Choosing moments to bound the energy of 5-aminopentadienal in the Pariser–Parr–Pople model

The molecule is C₅H₇NO, with the SMILES NC=CC=CC=O. Its seven heavy atoms, numbered in that order, have one π orbital each, and the six bonds are 1–2–…–7. The Hamiltonian is H = −t Σ hᵢⱼ + Σ εᵢnᵢ + U Σ nᵢ↑nᵢ↓ + Σ Vᵢⱼ(nᵢ − zᵢ)(nⱼ − zⱼ), where hᵢⱼ = Σσ (c†ᵢσ cⱼσ + h.c.) hops along a bond. Here t = 2.4 eV and U = 11.26 eV. The site energy εᵢ is −10 eV on nitrogen 1, −4 eV on oxygen 7, and 0 elsewhere. The core charge zᵢ is 2 on atom 1, and 1 elsewhere. The geometry is idealized as flat, with bonds of 1.4 Å and 120° angles; 1–2–3–4, 2–3–4–5, 3–4–5–6 and 4–5–6–7 are trans. The last sum has each pair of atoms once. At r Å apart, Vᵢⱼ is Ohno's form U/√(1 + (Ur/14.4)²) rounded to 0.01 eV, which at the shortest distances gives 7.59 eV at 1.40 Å, 5.25 eV at 2.425 Å and 3.67 eV at 3.704 Å.

E₀ is the lowest energy of this finite lattice model with eight π electrons. Which of 11 families of constraints raise a lower bound on it most?

Bounds are rounded outwards (lower ones down, upper ones up), and in the table of candidates, shares between 1.5% and 2% are rounded down. Unless stated otherwise, gaps and percentages come from the printed numbers.

The Hückel levels are −10.576, −5.435, −3.807, −1.780, 0.586, 2.752 and 4.260 eV, so eight free electrons close a shell below a gap of 2.366 eV, at a total of −43.20 eV. With the interaction, the best determinant found, which breaks spin symmetry with |n↑ − n↓| up to 0.11, gives E₀ ≤ −25.9000 eV, and a Lanczos vector of spin 0 over 1225 determinants gives E₀ ≤ −26.6784 eV. Their difference, 0.7784 eV, serves as the correlation energy.

A ground state makes the matrix ⟨A†B⟩ positive semidefinite for A, B in any list of operators, and has ⟨A†(Σnᵢ − 8)⟩ = 0, so the least ⟨H⟩ under these conditions is a lower bound. The first list has 1, cᵢσ, nᵢ, nᵢ↑nᵢ↓, cᵢ↑cᵢ↓, the spins Sᵢ and their adjoints. Averaging over spin rotations leaves 161 unknown moments, and the bound is −31.0476 eV. No state has the optimal moments found. They make atom 4 empty, single and double with probabilities p₀ = 0.000, p₁ = 1.000 and p₂ = 0.000, for which Cauchy–Schwarz limits √(⟨h₃₄⟩² + ⟨h₄₅⟩²) to √(8p₁)(√p₀ + √p₂) = 0.00, yet they have √(1.098² + 1.475²) = 1.84.

At atom 2 the equations of motion are
  [c₂↑, H] = −2.4c₁↑ − 2.4c₃↑ + 11.26n₂↓c₂↑ + φc₂↑,
  [n₂↓c₂↑, H] = 11.26n₂↓c₂↑ + φn₂↓c₂↑ − 2.4(n₂↓c₁↑ − S⁻₂c₁↓ + c†₁↓c₂↑c₂↓) − 2.4(n₂↓c₃↑ − S⁻₂c₃↓ + c†₃↓c₂↑c₂↓),
where φ = 7.59(n₁ − 2) + 7.59(n₃ − 1) + 5.25(n₄ − 1) + 3.67(n₅ − 1) + … is the potential of the other atoms.
They suggest some of these 11 candidates, each taken together with adjoints, spin-rotated images and i ↔ j:
- Hubbard operators: nᵢ↓cᵢ↑ on the 7 atoms
- bond hops: c†ᵢσ cⱼσ′ on the 6 bonds
- bond pairs: cᵢσ cⱼσ′ on the 6 bonds
- spin-dressed electrons: Sᶻᵢcⱼ↑ + S⁻ᵢcⱼ↓ on the 6 bonds
- charge-dressed electrons: nᵢcⱼ↑ on the 6 bonds
- pair-dressed holes: c†ⱼ↓cᵢ↑cᵢ↓ on the 6 bonds
- spin-3/2 operators: S⁺ᵢcⱼ↓ on the 6 bonds
- exchange operators: Sᵢ·Sⱼ on the 6 bonds
- distant spin dressings: Sᶻᵢcₖ↑ + S⁻ᵢcₖ↓ on the 5 pairs i, k two bonds apart
- distant hops: c†ᵢσ cₖσ′ on the 5 pairs i, k two bonds apart
- three-site density matrices: ρ ⪰ 0 on the 5 connected triples

Each round tries every candidate left. The table gives the share of the remaining gap that it closes, and the best is kept. A row ends when its family is kept. We stop after six rounds. Figures for sets whose bounds aren't printed use unrounded values.

candidate | round 1 | round 2 | round 3 | round 4 | round 5 | round 6
Hubbard operators | 53% | 6% | 1% | 1.9% | 1.5% | 9%
bond hops | 87%
bond pairs | 37% | 12% | 3% | 1.9% | 1% | 1%
spin-dressed electrons | 0% | 9% | 6% | 3% | 3%
charge-dressed electrons | 31% | 14% | 0% | 0% | 0% | 4%
pair-dressed holes | 32% | 9% | 0% | 0% | 0% | 11%
spin-3/2 operators | 0% | 1% | 1% | 0% | 0% | 0%
exchange operators | 0% | 7% | 9% | 7%
distant spin dressings | 0% | 1% | 0% | 0% | 0% | 10%
distant hops | 4% | 51% | 22%
three-site density matrices | 71% | 63%

round | added | moments | largest block | seconds for the kept set | E₀ ≥ | gap/correlation energy
1 | bond hops | 318 | 26 | 0.2 | −27.2392 | 72%
2 | three-site density matrices | 634 | 26 | 0.6 | −26.8842 | 26%
3 | distant hops | 795 | 36 | 1.1 | −26.8385 | 21%
4 | exchange operators | 885 | 42 | 1.6 | −26.8277 | 19%
5 | spin-dressed electrons | 949 | 42 | 1.7 | −26.8238 | 19%
6 | pair-dressed holes | 1101 | 42 | 2.2 | −26.8084 | 17%

The spin-dressed electrons work together with the bond hops: they raise the bound by under 0.001 eV in round 1, but by 0.053 eV in round 2. Once the bond hops are in, the gain from three-site density matrices falls from 3.104 eV to 0.3550 eV. Leaving one family out of the final set multiplies its gap by 5.9 (bond hops), 1.57 (three-site density matrices), 1.17 (distant hops), 1.06 (exchange operators), 1.15 (spin-dressed electrons) and 1.12 (pair-dressed holes).

Here are some uncertified moments of the optima found, beside the trial state's. Some spin correlations are left out.

moment | round 1 | round 2 | round 6 | trial state
⟨n₁⟩ | 1.666 | 1.709 | 1.714 | 1.728
⟨n₂⟩ | 1.028 | 1.023 | 1.023 | 1.019
⟨n₃⟩ | 1.109 | 1.114 | 1.121 | 1.131
⟨n₄⟩ | 0.939 | 0.933 | 0.927 | 0.920
⟨n₅⟩ | 1.050 | 1.069 | 1.068 | 1.069
⟨n₆⟩ | 0.721 | 0.684 | 0.682 | 0.666
⟨n₇⟩ | 1.487 | 1.468 | 1.465 | 1.466
⟨n₁↑n₁↓⟩ | 0.670 | 0.716 | 0.720 | 0.733
⟨n₂↑n₂↓⟩ | 0.202 | 0.208 | 0.211 | 0.212
⟨n₃↑n₃↓⟩ | 0.236 | 0.240 | 0.251 | 0.267
⟨n₄↑n₄↓⟩ | 0.148 | 0.137 | 0.144 | 0.155
⟨n₅↑n₅↓⟩ | 0.196 | 0.206 | 0.215 | 0.225
⟨n₆↑n₆↓⟩ | 0.085 | 0.080 | 0.082 | 0.080
⟨n₇↑n₇↓⟩ | 0.508 | 0.496 | 0.494 | 0.496
⟨h₁₂⟩ | 1.101 | 1.029 | 1.019 | 1.006
⟨h₂₃⟩ | 1.343 | 1.431 | 1.440 | 1.470
⟨h₃₄⟩ | 1.089 | 0.981 | 0.966 | 0.923
⟨h₄₅⟩ | 1.402 | 1.455 | 1.469 | 1.513
⟨h₅₆⟩ | 0.984 | 0.923 | 0.911 | 0.862
⟨h₆₇⟩ | 1.490 | 1.524 | 1.530 | 1.561
⟨S₁·S₂⟩ | – | −0.091 | −0.087 | −0.083
⟨S₂·S₃⟩ | – | −0.297 | −0.296 | −0.296
⟨S₃·S₄⟩ | – | −0.184 | −0.155 | −0.119
⟨S₄·S₅⟩ | – | −0.342 | −0.330 | −0.324
⟨S₅·S₆⟩ | – | −0.129 | −0.113 | −0.091
⟨S₆·S₇⟩ | – | −0.283 | −0.285 | −0.292

With the multipliers checked in interval arithmetic, the families kept give −26.8084 ≤ E₀ ≤ −26.6784 eV.